Four polarized electrons on a sphere around a monopole

Four polarized electrons move on a continuous sphere of radius R = 3 bohr, pierced evenly by seven flux quanta (all Landau levels, no Zeeman term). In units of R and ħ²/mR², and with kinetic momenta π, H = Σ½πᵢ² + ΣV over six pairs, with V = 3/r along the chord r. E is the lowest level with L = 6.

Bounds are rounded outwards (lower ones down, upper ones up). Gaps come from the printed numbers.

Shells l = 7/2, 9/2, 11/2, 13/2, … have energies 1.75, 6.25, 11.75, 18.25, … This symmetry first occurs in the configuration (7/2)⁴, and has 1, 6, 13, 6, 8, 25, 6, … multiplets at kinetic energies 7, 11.5, 16, 17, 20.5, 21.5, 23.5, … So r ≤ 2 gives E ≥ 7 + 6 × 1.5 = 16.

In Legendre polynomials 1/r = ΣPₖ and r = 4/3 − (4/5)P₁ − (4/21)P₂ − (4/45)P₃ − (4/77)P₄ − … By exchange symmetry and angular momentum J, that state and the first of some other symmetries have these numbers of pairs.
pair | J | ⟨1/r⟩ = ⟨P₀⟩ + ⟨P₁⟩ + … | ⟨r⟩ | L = 6 | L = 5 | L = 8 | L = 0
(7/2)², antisymmetric | 0 | 1 − 7/9 + 7/15 − 7/33 + 7/99 + … = 8/15 | 32/17 | 1/2 | 0 | 0 | 3/2
(7/2)², antisymmetric | 2 | 1 − 17/27 + 49/225 − 1/99 − 7/297 + … ≈ 0.56218 | 1.7974 | 5/6 | 8/7 | 10/21 | 5/6
(7/2)², antisymmetric | 4 | 1 − 23/81 − 7/45 + 101/1089 + 7/891 + … ≈ 0.65303 | 1.5817 | 3/2 | 192/77 | 129/77 | 3/2
(7/2)², antisymmetric | 6 | 1 + 7/27 − 7/45 − 119/1089 − 7/297 + … ≈ 0.96878 | 1.1666 | 19/6 | 26/11 | 127/33 | 13/6
For L = 6, first order is 7 + 3 × (0.2667 + 0.4685 + 0.9795 + 3.0678), so E ≤ 21.348. Bazley's V ≥ Π(ΠV⁻¹Π)⁻¹Π, with Π projecting on this configuration, puts 1/⟨r⟩ for ⟨1/r⟩, giving 7 + 3 × (0.2656 + 0.4636 + 0.9483 + 2.7144) ≈ 20.176, but the untouched levels start at 11.5, so only that much is proved.

Projecting V + c on all products under a kinetic cut leaves the others above cut − 6c. For example 1/(V + 2.5) ≈ 0.202 − 0.0699P₁ − 0.0351P₂ − 0.0209P₃ − … Against Rayleigh–Ritz there, relative to the Coulomb shift 13.8:
cut | multiplets | c | lower | upper | gap | time
16 | 7 | 0 | 16.000 | 20.975 | 36% | 60 ms
21.5 | 34 | 0.1 | 20.732 | 20.874 | 1.0% | 0.17 s
28 | 113 | 1.1 | 20.798 | 20.848 | 0.36% | 0.56 s
36 | 268 | 2.5 | 20.817 | 20.841 | 0.17% | 2.7 s
At the last cut c = 0 would give 20.808. Altogether 20.817 ≤ E ≤ 20.841. In the trial state's main configurations, the projected (and trial) state has weight 0.925 (0.922) in (7/2)⁴, 0.065 (0.067) in (7/2)³(9/2), 0.007 (0.007) in (7/2)²(9/2)², 0.002 (0.002) in (7/2)³(11/2) and 0.001 (0.001) in (7/2)²(9/2)(11/2), and its pairs average P₁ ≈ −0.147 (−0.148), P₂ ≈ −0.076 (−0.077) and P₃ ≈ −0.041 (−0.041).

The same method encloses those other symmetries' lowest levels.
symmetry | first in | first order | lowest level | against E
L = 5 | (7/2)⁴ | 7 + 3 × (0.6425 + 1.6283 + 2.2898) ≈ 20.682 | [20.272, 20.302] | 0.515 to 0.569 below
L = 8 | (7/2)⁴ | 7 + 3 × (0.2677 + 1.0940 + 3.7283) ≈ 22.270 | [21.536, 21.579] | 0.695 to 0.762 above
L = 0 | (7/2)⁴ | 7 + 3 × (0.8000 + 0.4685 + 0.9795 + 2.0990) ≈ 20.041 | [19.790, 19.839] | 0.978 to 1.051 below